Bose–Hubbard model on the three-leg ladder at filling 2

Each site of the infinite three-leg ladder (A sites on the middle leg, B sites on the outer two) holds any number of bosons, n = b†b. An A site (1/3 of all) has 2 middle bonds and 2 rung bonds, and a B site has 2 outer bonds and 1 rung bond.
H = −Σ_middle K_ij − 2 Σ_outer K_ij − 2 Σ_rung K_ij + Σ u_i, with K_ij = b_i†b_j + h.c. and u = 8n(n − 1), to which B sites add −12n.
Bound e, the lowest energy per site at mean density ⟨n⟩ = 2.

Bounds and percentage ranges are rounded outwards (lower ends down, upper ends up). Gaps and other percentages come from the printed numbers.

Anderson's bound writes H as a sum of overlapping cluster Hamiltonians h, each at least its lowest level. A chemical potential handles the density: replacing u by v = u − 11.5n shifts e by −23. Each h conserves N = Σ n, so small N can be diagonalized (levels at or near the minimum are rounded down, to certified floors). For the tail of large N, h is bounded by a sum of one-site floors, since ±K_ij ≤ n_i + n_j.
A middle bond has h = −K₁₂ + (1/6)(v₁ + v₂). On |2, 2⟩, |3, 1⟩, |4, 0⟩ (symmetrized) it is [−7/3, −2√3, 0; −2√3, 1/3, −2; 0, −2, 25/3]. For N = 0…4 the lowest levels are 0, −2.917, −4.904, −5.4719, −4.812. For whole n the floor is (4/3)n² − 4.25n ≥ 2n − 43/6 on each end, so h ≥ 2N − 43/3, which is at least −4.3334 from N = 5 on.
An outer bond has h = −2K₁₂ + (1/3)(v₁ + v₂). On |2, 2⟩, |3, 1⟩, |4, 0⟩ (symmetrized) it is [−62/3, −4√3, 0; −4√3, −46/3, −4; 0, −4, 2/3]. For N = 0…6 the lowest levels are 0, −9.833, −17.807, −22.944, −25.6242, −25.616, −23.02. For whole n the floor is (8/3)n² − 12.5n ≥ 5n − 28.5 on each end, so h ≥ 5N − 57, which is at least −22 from N = 7 on.
A rung bond, from A to B, has h = −2K₁₂ + (1/3)v₁ + (1/3)v₂. For N = 0…5 the lowest levels are 0, −8.662, −14.333, −17.653, −18.2667, −16.314. For whole n the floor is (8/3)n² − 8.5n ≥ 5n − 16.5 on A and (8/3)n² − 12.5n ≥ 5n − 28.5 on B, so h ≥ 5N − 45, which is at least −15 from N = 6 on.
So e ≥ 23 + 1/3 × (−5.4719) + 2/3 × (−25.6242) + 2/3 × (−18.2667) ≥ −8.085.

For the star of bonds around an A site, let h be 0.58u − 7.46n at the centre, plus the mean of 0.11u − 1.41n − K over its 2 middle neighbours, plus the mean of 0.22u − 2.82n − 1.84K over its 2 rung neighbours. For N = 0…13 the lowest levels are 0, −7.86, −11.411, −14.415, −16.587, −18.165, −19.35, −20.25, −20.858, −21.155, −21.1633, −20.885, −20.315, −19.457, and none is below −18.314 from there to N = 16. For whole n the floor is 4.64n² − 14.94n ≥ 1.8n − 14.92 on the centre, 0.44n² − 1.645n ≥ 1.8n − 6.74 on each of 2 tips and 0.88n² − 4.53n ≥ 1.8n − 11.24 on each of 2 tips, so h ≥ 1.8N − 50.88, which is at least −20.28 from N = 17 on.
For the star of bonds around a B site, let h be 0.62u − 7.91n at the centre, plus the mean of 0.27u − 3.36n − 2K over its 2 outer neighbours, plus 0.155u − 1.905n − 1.08K for its rung neighbour. For N = 0…12 the lowest levels are 0, −15.598, −22.433, −26.878, −30.57, −33.471, −35.646, −37.12, −37.862, −37.8884, −37.219, −35.841, −33.752. For whole n the floor is 4.96n² − 23.39n ≥ 2.25n − 32.28 on the centre, 1.08n² − 5.38n ≥ 2.25n − 13.24 on each of 2 tips and 1.24n² − 4.225n ≥ 2.25n − 8.265 on one tip, so h ≥ 2.25N − 67.025, which is at least −37.775 from N = 13 on.
The stars add up to H with u replaced by u − 12.68n, so e ≥ 25.36 + 1/3 × (−21.1633) + 2/3 × (−37.8884) ≥ −6.954.

Trial states bound e from above. The best Gutzwiller product of one-site states that was found has probabilities P(0), P(1), … ≈ 0.003, 0.126, 0.538, 0.297, 0.035, 0.001, <0.001, … with |⟨b⟩| = 1.30 on B, and 0.042, 0.466, 0.424, 0.065, 0.003, <0.001, … with |⟨b⟩| = 1.09 on A. From its unrounded amplitudes, on-site energy 3.1194 and hopping −9.0498 give e ≤ −5.930. Products of clusters of 2 sites, holding 1/4 of the outer bonds and 1/2 of the rung bonds, give −6.046. Matrix-product states of bond dimension 2, 4, 8 and 12 give −6.174, −6.332, −6.379 and −6.385.

In the table, a cluster's bonds first have equal weights within a class, each with its share of its ends. Then each u, n and bond gets its own weight. The chemical potential is optimized for every entry. Sectors up to the listed N (lower for a row's smaller clusters) are certified one by one, on symmetric states, which hold the lowest level by Perron–Frobenius. Gaps from the reweighted bounds to −6.385 are relative to T = 9.29, the size of the hopping energy in the matrix-product state.
clusters | sites | N ≤ | states in the largest sector | e ≥ (equal) | e ≥ (reweighted) | gap | seconds
bonds | 2, 2, 2 | 24 | 25 | −8.084 | −7.953 | 17% | 0.4
4-rings | 4 | 14 | 344 | −7.062 | −7.062 | 7.3% | 0.4
stars | 5, 4 | 18 | 2200 | −6.995 | −6.936 | 5.9% | 3
two 4-rings on one bond | 6, 6 | 21 | 33176 | −6.861 | −6.761 | 4.0% | 31
sections 2 sites long | 6 | 21 | 16588 | −6.942 | −6.942 | 6.0% | 3

Once averaged over the lattice's symmetries, a state has the same ⟨n⟩, ⟨u⟩ and ⟨K⟩ throughout each class, and reweighting exploits that. The optimum of the equally weighted two 4-rings on one bond has these uncertified averages:
part | averages | its best share of the class's u or K
α: 2 A sites of degree 2 | ⟨n⟩ = 1.50, ⟨u⟩ = 9.33 | 0.34
β: 1 A site of degree 3 | ⟨n⟩ = 1.50, ⟨u⟩ = 9.46 | 0.62
γ: 2 B sites of degree 2 | ⟨n⟩ = 2.24, ⟨u⟩ = −0.78 | 0.41
δ: 1 B site of degree 3 | ⟨n⟩ = 2.26, ⟨u⟩ = −0.25 | 0.58
2 middle bonds α–β | ⟨K⟩ = 2.39 | 0.95
2 rung bonds α–γ | ⟨K⟩ = 2.96 | 0.34
1 rung bond β–δ | ⟨K⟩ = 2.88 | 0.63
2 outer bonds δ–γ | ⟨K⟩ = 3.63 | 1.00
ε: 2 A sites of degree 3 | ⟨n⟩ = 1.52, ⟨u⟩ = 9.81 | 0.04
ζ: 4 B sites of degree 2 | ⟨n⟩ = 2.24, ⟨u⟩ = −0.88 | 0.01
1 middle bond ε–ε | ⟨K⟩ = 2.40 | 0.05
4 rung bonds ε–ζ | ⟨K⟩ = 2.89 | 0.03
2 outer bonds ζ–ζ | ⟨K⟩ = 3.72 | <0.01
After reweighting, ⟨u⟩ = 9.55 on A sites, ⟨u⟩ = −0.63 on B sites, ⟨K⟩ = 2.34 on middle bonds, ⟨K⟩ = 2.97 on rung bonds and ⟨K⟩ = 3.59 on outer bonds. Leaving the weights of n, of u or of the bonds unoptimized gives −6.842, −6.853 or −6.857. With all weights free, also making equivalent sites agree on every P(n) up to n = 5 adds nothing visible. Thus −6.761 ≤ e ≤ −6.385, and the Gutzwiller bound is too high by 4.8% to 9.0% of T.

With the hopping scaled by s, using reweighted stars:
s | e ≥ | Gutzwiller e ≤ | its largest |⟨b⟩|
1/4 | −0.712 | −0.379 | 0.87
1/2 | −2.471 | −1.846 | 1.13
3/4 | −4.600 | −3.759 | 1.24
5/4 | −9.404 | −8.262 | 1.34
3/2 | −11.965 | −10.706 | 1.36
2 | −17.270 | −15.817 | 1.39
As e is concave in s, the true hopping energy at s = 1 is at least (−17.27 + 6.385)/1 = −10.885 and at most (−6.385 + 2.471)/0.5 = −7.828.